An exciton moving across a magnetic field

An electron and a hole with mass ratio m_h/m_e = 7 have pseudomomentum K = 0.1 across a field B = 0.2, which puts their guiding centres K/B = 0.5 apart. In units with reduced mass and Coulomb coupling 1, their relative motion has H = ½(p + A)² + 0.0021875(x − 0.5)² + 0.0021875y² − 1/r, with A = (−0.075y, 0.075x, 0). Enclose E, the lowest level with even parity under z → −z, in the 3D continuum.

Bounds, including intermediate ones, are rounded outwards (lower ones down, upper ones up). Gaps and percentages come from the printed numbers.

Expanded, H = H₀ − 1/r with H₀ = ½p² + 0.005ρ² − 0.0021875x + 0.075L_z + 0.000546875, where ρ² = x² + y². Its normal modes have Ω⁴ − 0.03125Ω² + 1.914e-5 = 0, or Ω = 0.025 and 0.175, and motion along z is free. So its spectrum in the sector starts at E₀ = 0.1.

By the diamagnetic inequality, 0.4975(p + A)² − 1/r ≥ −0.5/0.995. The rest of H is at least 0.0046, so E ≥ −0.4980. Giving 0.215p² to the attraction puts its level n = 1 at −0.5/0.43. Then H₀ − 0.215p² has Ω⁴ − 0.02265Ω² + 5.625e-9 = 0, or Ω = 4.983e-4 and 0.1505; and a classical minimum of −0.01764, so it's at least 0.0578. Together, E ≥ −1.1050. From above, the trial function e^(−λr) with nℓ, m = 1s, 0 has ⟨H⟩ ≈ 0.5λ² − λ + 5.469e-4 + 0.01/λ², and λ = 1 gives E ≤ −0.4894.

To prove E ≥ ε, show that H − ε has no negative eigenvalue. For a share t of the kinetic energy, write H − ε = [t(p² + λ²)/2 − 1/r] + W. The bracket is diagonal in the Sturmians, which are Coulomb functions with the common exponent λ and ⟨1/r⟩ = 1. Its entries are tλn − 1, with n = radial nodes + ℓ + 1, so only the first few are negative. If W ≥ 0, then W ≥ WP(PWP)⁻¹PW for any projector P (Aronszajn), and with P on a few Sturmians that leaves a finite matrix. For one function φ, with w = ⟨s, Wφ⟩ on each Sturmian s, the determinant changes sign, so that one negative eigenvalue is lifted, if ⟨φ, Wφ⟩ + Σw²/(tλn − 1) < 0. Sturmians left out of a table have w = 0.

Take t = 0.4, λ = 1.8 and ε = −0.574. Then H₀ − 0.2p² has Ω⁴ − 0.02325Ω² + 1.4063e-7 = 0, or Ω = 0.0024597 and 0.15246; and a classical minimum of −0.0032813, so it's at least 0.074178. That is at least ε + tλ²/2 = 0.074, so W ≥ 0. For the single Sturmian φ with nℓ, m = 1s, 0, which L_z annihilates,
  Wφ = [1.08/r − 1.045453125 + 0.005ρ² − 0.0021875x]φ.
The table has each operator's element between s and φ at λ = 1. By scaling, w is their sum with the weights −1.045453125/1.8 ≈ −0.58081, 0.005/1.8³ ≈ 8.5734e-4 and −0.0021875/1.8² ≈ −6.7515e-4, plus 1.08 for s = φ.
s (nℓ, m) | overlap | ρ² | x | w | tλn − 1 | w²/(tλn − 1)
1s, 0 | 1 | 2 | 0 | 0.5009 | −0.28 | −0.8961
2s, 0 | −√2/2 | −3√2 | 0 | 0.4071 | 0.44 | 0.3767
2p, 1 | 0 | 0 | −1 | 6.752e-4 | 0.44 | 1.0e-6
2p, −1 | 0 | 0 | 1 | −6.752e-4 | 0.44 | 1.0e-6
3s, 0 | 0 | 2√3 | 0 | 0.002970 | 1.16 | 7.6e-6
3p, 1 | 0 | 0 | 1/2 | −3.376e-4 | 1.16 | 9.8e-8
3p, −1 | 0 | 0 | −1/2 | 3.376e-4 | 1.16 | 9.8e-8
3d, 0 | 0 | −√6 | 0 | −0.002100 | 1.16 | 3.8e-6
4s, 0 | 0 | −1 | 0 | −8.573e-4 | 1.88 | 3.9e-7
4d, 0 | 0 | 1 | 0 | 8.573e-4 | 1.88 | 3.9e-7
The last column and ⟨φ, Wφ⟩ = 0.5009 add up to −0.018 < 0. That lifts the bracket's only negative entry, so E ≥ −0.574.

A mixture φ = Σ c·s does better, at t = 0.43, λ = 1.3 and ε = −0.493. Then H₀ − 0.215p² has Ω⁴ − 0.02265Ω² + 5.625e-9 = 0, or Ω = 4.98344e-4 and 0.150498; and a classical minimum of −0.0176367, so it's at least 0.057861. That covers ε + tλ²/2 = −0.12965. With ⟨X⟩ for ⟨s, Xφ⟩ at λ = 1.3,
  w = ⟨s, Wφ⟩ = 0.741·n·c − 0.351453125⟨1⟩ + 0.005⟨ρ²⟩ − 0.0021875⟨x⟩, as L_z annihilates φ.
s (nℓ, m) | c | ⟨1⟩ | ⟨ρ²⟩ | ⟨x⟩ | w | tλn − 1 | w²/(tλn − 1)
1s, 0 | 6 | 5.1593 | 7.3931 | 0 | 2.6697 | −0.441 | −16.162
2s, 0 | −1 | −4.80203 | −17.9590 | 0 | 0.11589 | 0.118 | 0.114
2p, 1 | 0 | 0 | 0 | −4.8055 | 0.010512 | 0.118 | 9.36e-4
2p, −1 | 0 | 0 | 0 | 4.8055 | −0.010512 | 0.118 | 9.36e-4
3s, 0 | 0 | 0.94211 | 18.380 | 0 | −0.23921 | 0.677 | 0.0845
3p, 1 | 0 | 0 | 0 | 3.44877 | −0.0075442 | 0.677 | 8.41e-5
3p, −1 | 0 | 0 | 0 | −3.44877 | 0.0075442 | 0.677 | 8.41e-5
3d, 0 | 0 | 0 | −10.6314 | 0 | −0.053157 | 0.677 | 0.00417
4s, 0 | 0 | 0 | −8.5243 | 0 | −0.042622 | 1.236 | 0.00147
4p, 1 | 0 | 0 | 0 | −0.66156 | 0.0014472 | 1.236 | 1.69e-6
4p, −1 | 0 | 0 | 0 | 0.66156 | −0.0014472 | 1.236 | 1.69e-6
4d, 0 | 0 | 0 | 6.5932 | 0 | 0.032966 | 1.236 | 8.79e-4
5s, 0 | 0 | 0 | 1.43936 | 0 | 0.0071968 | 1.795 | 2.89e-5
5d, 0 | 0 | 0 | −1.20426 | 0 | −0.0060213 | 1.795 | 2.02e-5
Here Σ cw = 15.90 and the last column sums to −15.95. Their total is negative, so E ≥ −0.493.

Now P takes all Sturmians with n ≤ N. The upper bound is Rayleigh–Ritz's in the same shells, with its own λ, and both are checked in interval arithmetic.
N | functions | λ | t | lower | upper | gap/binding | seconds, given λ
1 | 1 | 1.7 | 0.427 | −0.556 | −0.4894 | 0.11 | 0.02
2 | 4 | 1.2 | 0.43 | −0.49019 | −0.489777 | 7.0e-4 | 0.02
3 | 10 | 1 | 0.43 | −0.489861 | −0.4898389 | 3.7e-5 | 0.02
5 | 35 | 1 | 0.43 | −0.489844076 | −0.489844011 | 1.1e-7 | 0.03
The binding energy obeys 0.589844011 ≤ E₀ − E ≤ 0.589844076, and relative gaps use its lower end. The earlier lower bounds fall short of the best upper one by 1.4% (diamagnetic inequality), 104% (shared kinetic energy), 14% (one-function projection) and 0.54% (mixture).

Perturbation theory from −1/2 adds 0.0105469 at first order, and −3.58333e-4 (ℓ = 0), −1.07666e-5 (ℓ = 1) and −8.33333e-5 (ℓ = 2) at second order. Its total, −0.4899055, is below the best lower bound by 0.010% of the binding energy.

The best Ritz function's moments (uncertified), with the first trial's in brackets, are ⟨1/r⟩ ≈ 1.02 (1.00), ⟨x²⟩ ≈ 0.929 (1.00), ⟨y²⟩ ≈ 0.928 (1.00), ⟨z²⟩ ≈ 0.968 (1.00), ⟨x⟩ ≈ 0.00854 (0) and ⟨L_z⟩ ≈ −6.78e-6 (0). The weights of ℓ = 0, 1 and 2 are 0.99987, 2.1e-5 and 1.0e-4.

Other levels, bounded the same way:
sector | level | lower | upper | level − E ≥ | ≤
odd in z | 1 | −0.08477 | −0.08475 | 0.40507 | 0.40510

The sector's lowest level of H + gx is concave in g, and its slope is the mean ⟨x⟩. So the chords between lower bounds at ±g and E ≤ −0.489844011 enclose that mean.
g | lower at g | lower at −g | mean ≥ | ≤
0.0007 | −0.489839054 | −0.489851012 | 0.0070 | 0.0101
0.00007 | −0.489843488 | −0.489844683 | 0.0074 | 0.0096
0.000007 | −0.489844016 | −0.489844136 | −0.001 | 0.018
The exciton's velocity is dE/dK = 0.021875·(0.5 − ⟨x⟩), so 0.010727 ≤ dE/dK ≤ 0.010776, against 7/640 without the field.